An entropy bound for a polygonal well

A particle in the plane has H = −∇² + N² (ħ²/2m = 1), where N = max[|−4x|, |−2x − 2y|, |−2y|, |3x − y|]. Enclose its lowest energy E₀.

Bounds are rounded outwards (lower ones down, upper ones up). Percentage gaps come from the rounded numbers as printed.

Cut the polygon N ≤ 1 into triangles from the origin, which come in opposite pairs. Half of the polygon's sides are
  −4x = 1 from (−1/4, 1/4) to (−1/4, −1/4): area 1/16, |∇N|² = 16
  −2x − 2y = 1 from (−1/4, −1/4) to (0, −1/2): area 1/16, |∇N|² = 8
  −2y = 1 from (0, −1/2) to (1/6, −1/2): area 1/24, |∇N|² = 4
  3x − y = 1 from (1/6, −1/2) to (1/4, −1/4): area 1/24, |∇N|² = 10
So its area is A = 2(1/16 + 1/16 + 1/24 + 1/24) = 5/12, and |∇N|² has the mean μ = 2(1 + 1/2 + 1/6 + 5/12)/(5/12) = 10.

The logarithmic Sobolev inequality and Gibbs's principle give βE₀ ≥ 2 + ln(πβ/Z) for every β > 0, where Z = ∫exp(−βN²) = A/β. The best β makes the right side 2. The logarithmic Sobolev bound is E₀ ≥ 2√(π/A) = 2√(12π/5) = 4√15·√π/5 > 5.49.

A maximum exceeds an average, so N² ≥ (2/3)(−4x)² + (1/3)(−2x − 2y)² = 12x² + 8xy/3 + 4y²/3. With that oscillator's matrix M, E₀ ≥ √(tr M + 2√det M) = √(40/3 + 2√(128/9)) = √(40/3 + 16√2/3) > 4.56, which is worse.

The state exp(−aN²/2) has the energy μa + 1/a. The best width of the trial state gives E₀ ≤ 2√μ = 2√10 < 6.33.

So 5.49 ≤ E₀ ≤ 6.33, a gap of 13% of the upper bound. A grid gives about 5.83 (uncertified).